The spinless Salpeter equation for a particle of mass 1 in the Hulthén potential

In the continuum in three dimensions (ħ = c = 1), H = √(p² + 1) + V(r), with V = −0.0035/(e^(0.01r) − 1). Bound the lowest level E for ℓ = 0, 1 and 2. Gaps are relative to the binding energy below 1.

Bounds are rounded outwards (lower ones down, upper ones up). Gaps and other percentages come from the printed numbers.

Two local substitutes for the root give lower bounds. One is Herbst's inequality, which in the sector ℓ is |p| ≥ C/r with C = 2Γ(ℓ/2 + 1)²/Γ(ℓ/2 + ½)². It's applied after √(p² + 1) ≥ s|p| + √(1 − s²) for any s in [0, 1]. The other uses that the square root is operator monotone: for any φ(r), 1 + p² ≥ M = 1 + φ′ + (2ℓ + 2)φ/r − φ², so H ≥ V + √M if M ≥ 0. From above, the root lies below each tangent (1 + p² + μ²)/(2μ), which gives a Schrödinger operator, and Ritz's method can take it exactly in momentum space. All bounds are proved in interval arithmetic. Brackets show the gap to the best bound on the other side.

For ℓ = 0, where the binding energy is about 0.0685 (uncertified):
- With C = 2/π and s = 0.55, V + 0.55C/r ≥ 0, with its minimum at r → ∞, and the mass adds about 0.83516, so E ≥ 0.8351 (141%).
- φ = 0.147/r + 0.376 gives M = 0.125391/r² + 0.641456/r + 0.858624 and E ≥ 0.9266 (7.6%), tightest at r ≈ 0.96 and ∞.
- φ = 0.14293/r + 0.374 + 0.05/(10 + r) gives M = 0.1225010151/r² + 0.64108836/r + 0.860124 + 0.085707/(r(10 + r)) − 0.0374/(10 + r) − 0.0525/(10 + r)² and E ≥ 0.9273 (6.6%), tightest at r ≈ 2.2.
- φ = 0.14293/r + 0.37379 + 0.0437/(10 + r) + 0.0319r/(100 + r²) gives M = 0.1225010151/r² + 0.6407283906/r + 0.8602810359 + 0.074907918/(r(10 + r)) − 0.032669246/(10 + r) + 0.086581066/(100 + r²) − 0.023847802r/(100 + r²) − 0.04560969/(10 + r)² − 0.00278806r/((10 + r)(100 + r²)) − 0.06481761r²/(100 + r²)² and E ≥ 0.9275 (6.3%), tightest at r ≈ 1.4 and 5.2.
- The best φ solves a Klein–Gordon problem: a validated node count shows 1 + p² ≥ max(0.9275 − V, 0)², so E ≥ 0.9275 (6.3%).
- The nonrelativistic tangent μ = 1 adds 1 to the level of p²/2 + V, at most −0.05951, so E ≤ 0.9405 (19%).
- The tangent μ = 1.068 adds about 1.00216 to the level of p²/2.136 + V, at most −0.06367, so E ≤ 0.9385 (16%).
- The radial function e^(−0.43r) has ⟨V⟩ ≈ −0.148760 and ⟨p²⟩ = 0.1849, so Jensen's inequality would put its kinetic term below 1.08854. Its momentum density, ∝ p²/(p² + 0.1849)⁴, gives about 1.082564, so E ≤ 0.9339 (9.3%).
- Polynomials of 4, 6 and 8 terms times e^(−0.8r) give E ≤ 0.93277, 0.93198 and 0.93184 (1.4 s).
So 0.9275 ≤ E ≤ 0.93184, a gap of 6.3%. The last Ritz step gained 3.2% of that.

For ℓ = 1, where the binding energy is about 0.0139 (uncertified):
- With C = π/2 and s = 0.23, V + 0.23C/r ≥ 0, with its minimum at r → ∞, and the mass adds about 0.97319, so E ≥ 0.9731 (94%).
- φ = 1.5/r gives M = 2.25/r² + 1 and E ≥ 0.9741 (86%), tightest at r ≈ 6.3.
- φ = 0.37/r + 0.1624r/√(25 + r²) gives M = 0.9731/r² + 1 + 0.691824/√(25 + r²) − 0.02637376r²/(25 + r²) − 0.1624r²/(25 + r²)^(3/2) and E ≥ 0.98587 (1.8%), tightest at r ≈ 3.5 and 13.
- φ = 0.3/r + 0.1665r/√(25 + r²) + 0.0228r e^(−0.5r) gives M = 0.81/r² + 1 + 0.7326/√(25 + r²) + 0.10032e^(−0.5r) − 0.0114r e^(−0.5r) − 0.02772225r²/(25 + r²) − 0.0075924r²e^(−0.5r)/√(25 + r²) − 0.1665r²/(25 + r²)^(3/2) − 0.00051984r²e^(−r) and E ≥ 0.986025 (0.69%), tightest at r ≈ 3.8 and 9.7.
- The best φ gives E ≥ 0.9861152 (0.040%).
- The nonrelativistic tangent μ = 1 adds 1 to the level of p²/2 + V, at most −0.01360417, so E ≤ 0.9863959 (2.0%).
- The tangent μ = 1.016 adds about 1.00012598 to the level of p²/2.032 + V, at most −0.01384851, so E ≤ 0.9862775 (1.2%).
- The radial function r e^(−0.18r) has ⟨V⟩ ≈ −0.02979049 and ⟨p²⟩ = 0.0324, so Jensen's inequality would put its kinetic term below 1.01607087. Its momentum density, ∝ p⁴/(p² + 0.0324)⁶, gives about 1.01592054, so E ≤ 0.9861301 (0.11%).
- Polynomials of 4, 6 and 8 terms times r e^(−0.25r) give E ≤ 0.98612422, 0.98612103 and 0.98612072 (1.9 s).
So 0.9861152 ≤ E ≤ 0.98612072, a gap of 0.040%. The last Ritz step gained 5.6% of that.

For ℓ = 2, where the binding energy is about 0.00518 (uncertified):
- With C = 8/π and s = 0.14, V + 0.14C/r ≥ 0, with its minimum at r → ∞, and the mass adds about 0.990152, so E ≥ 0.99015 (90%).
- φ = 2.5/r gives M = 6.25/r² + 1 and E ≥ 0.99184 (57%), tightest at r ≈ 18.
- φ = 0.5/r + 0.103r/√(100 + r²) gives M = 2.25/r² + 1 + 0.618/√(100 + r²) − 0.010609r²/(100 + r²) − 0.103r²/(100 + r²)^(3/2) and E ≥ 0.99468 (2.6%), tightest at r ≈ 20 and ∞.
- φ = 0.48/r + 0.09972r/√(100 + r²) + 0.0002876r e^(−0.01r) gives M = 2.1696/r² + 1 + 0.001737104e^(−0.01r) − 0.000002876r e^(−0.01r) − 0.00000008271376r²e^(−0.02r) + 0.6023088/√(100 + r²) − 0.000057358944r²e^(−0.01r)/√(100 + r²) − 0.0099440784r²/(100 + r²) − 0.09972r²/(100 + r²)^(3/2) and E ≥ 0.994803 (0.25%), tightest at r ≈ 11, 26 and 84.
- The best φ gives E ≥ 0.99481559 (0.0026%).
- The nonrelativistic tangent μ = 1 adds 1 to the level of p²/2 + V, at most −0.005143185, so E ≤ 0.99485682 (0.80%).
- The tangent μ = 1.0068 adds about 1.000022964 to the level of p²/2.0136 + V, at most −0.005188869, so E ≤ 0.99483410 (0.36%).
- The radial function r² e^(−0.12r) has ⟨V⟩ ≈ −0.012334893 and ⟨p²⟩ = 0.0144, so Jensen's inequality would put its kinetic term below 1.007174265. Its momentum density, ∝ p⁶/(p² + 0.0144)⁸, gives about 1.007154483, so E ≤ 0.99481959 (0.077%).
- Polynomials of 4, 6 and 8 terms times r² e^(−0.12r) give E ≤ 0.994815773, 0.994815737 and 0.994815726 (2.1 s).
So 0.99481559 ≤ E ≤ 0.994815726, a gap of 0.0026%. The last Ritz step gained 8.1% of that.

The step from ℓ = 0 to ℓ = 1 is therefore between 0.0542 and 0.0587.